Low levels of the field of an exponential charge, bounded by tangent power laws

In the continuum in three dimensions, H = −½∇² + V(r) in atomic units, with V(r) = −1/r + (1/r + 1)e^(−2r). A level (n,ℓ) has n radial nodes and angular momentum ℓ. Bound (0,0), (0,1), (1,0), (0,2), (1,1), (0,3), (2,1), (1,3) and (3,0), with errors relative to each level's binding energy.

Bounds are rounded outwards (lower ones down, upper ones up). Errors and gaps come from the printed numbers.

Here V′ = 1/r² + (−1/r² − 2/r − 2)e^(−2r) is positive, and V″ = (2/r³ + 4/r² + 4/r + 4)e^(−2r) − 2/r³. If V is a convex function of h(r), each tangent c + a h lies below V and bounds every level from below, by min–max. Concavity gives upper bounds. Any contact radius t is valid. The tables round the best t, and give the tangent's a and c, the level in the potential a h, and the bound that results. Errors are measured from the middle of the node count's intervals, in the last table.

For h = −1/r, rV″ + 2V′ = 4r e^(−2r) is positive, so V is convex in h. Then a = 1 + (−1 − 2t − 2t²)e^(−2t) and c = (−1 − 2t)e^(−2t). The Coulomb levels give E ≥ c − 0.5a²/N², with N = n + ℓ + 1. This is best where t³V′ = t − t(1 + 2t + 2t²)e^(−2t) equals N².
level | N | t | a | c | level of a h | lower | error
(0,0) | 1 | 1.61 | 0.62425 | −0.1686 | −0.1948 | −0.364 | 24%
(0,1) | 2 | 4.1 | 0.98824 | −0.00253 | −0.12208 | −0.1247 | 4.6%
(1,0) | 2 | 4.1 | 0.98824 | −0.00253 | −0.12208 | −0.1247 | 30%
(0,2) | 3 | 9 | 0.999997 | −0.0000003 | −0.0555552 | −0.055556 | 0.15%
(1,1) | 3 | 9 | 1.000 | −3×10⁻⁷ | −0.05556 | −0.0556 | 3.5%
(0,3) | 4 | 16 | 1.0000000 | −4×10⁻¹³ | −0.031250000 | −0.03125001 | 0.0022%
(2,1) | 4 | 16 | 1.0000 | −4×10⁻¹³ | −0.031250 | −0.03126 | 2.7%
(1,3) | 5 | 25 | 1.0000000 | −1×10⁻²⁰ | −0.020000000 | −0.02000001 | 0.0028%
(3,0) | 4 | 16 | 1.000 | −4×10⁻¹³ | −0.03125 | −0.0313 | 15%

For h = r², rV″ − V′ = (3/r² + 6/r + 6 + 4r)e^(−2r) − 3/r² is negative, so V is concave in h. Then a = 0.5/t³ − 0.5(1 + 2t + 2t²)e^(−2t)/t³ and c = (1.5/t + 2 + t)e^(−2t) − 1.5/t. The oscillator gives E ≤ c + M√(0.5a), with M = 4n + 2ℓ + 3. This is best where t³V′ = t − t(1 + 2t + 2t²)e^(−2t) equals 0.25M².
level | M | t | a | c | level of a h | upper | error
(0,0) | 3 | 2.5 | 0.02801 | −0.5656 | 0.3550 | −0.210 | 28%
(0,1) | 5 | 6.3 | 0.001999 | −0.238066 | 0.158074 | −0.079 | 34%
(1,0) | 7 | 12.3 | 0.0002687 | −0.12195 | 0.08114 | −0.0408 | 57%
(0,2) | 7 | 12.3 | 0.0002687 | −0.12195 | 0.08114 | −0.0408 | 26%
(1,1) | 9 | 20 | 0.00006250 | −0.07500 | 0.05031 | −0.0246 | 54%
(0,3) | 9 | 20 | 0.00006250 | −0.07500 | 0.05031 | −0.0246 | 21%
(2,1) | 13 | 42 | 6.749×10⁻⁶ | −0.03571 | 0.02388 | −0.0118 | 61%
(1,3) | 13 | 42 | 6.749×10⁻⁶ | −0.03571 | 0.02388 | −0.0118 | 41%
(3,0) | 15 | 56 | 2.847×10⁻⁶ | −0.02679 | 0.01790 | −0.0088 | 68%

A validated node count gives the true levels. They are shown with the gap between the best bounds above, the uncertified mean radius, and the local power 1 + rV″/V′ there:
level | E between | envelope gap | ⟨r⟩ | power
(0,0) | −0.2928 and −0.2927 | 53% | 2.48 | −0.51
(0,1) | −0.11924 and −0.11923 | 38% | 5.33 | −0.99
(1,0) | −0.09576 and −0.09575 | 88% | 7.78 | −1.00
(0,2) | −0.0554712 and −0.0554711 | 27% | 10.5 | −1.00
(1,1) | −0.05370 and −0.05369 | 58% | 13.0 | −1.00
(0,3) | −0.03124934 and −0.03124933 | 21% | 18.0 | −1.00
(2,1) | −0.030444 and −0.030443 | 64% | 23.7 | −1.00
(1,3) | −0.01999946 and −0.01999944 | 41% | 31.5 | −1.00
(3,0) | −0.02731 and −0.02730 | 82% | 27.4 | −1.00

Of the eight steps between these levels in order of energy, the envelopes prove (0,0) < (0,1). Convexity in −1/r itself (Baumgartner–Grosse–Martin) puts (1,0) above (0,1), (1,1) above (0,2) and (3,0) above (2,1), in fact by 0.023, 0.0018 and 0.0031. Concavity in r² puts (1,0) below (0,2), (1,1) below (0,3) and (2,1) below (1,3), in fact by 0.040, 0.022 and 0.010.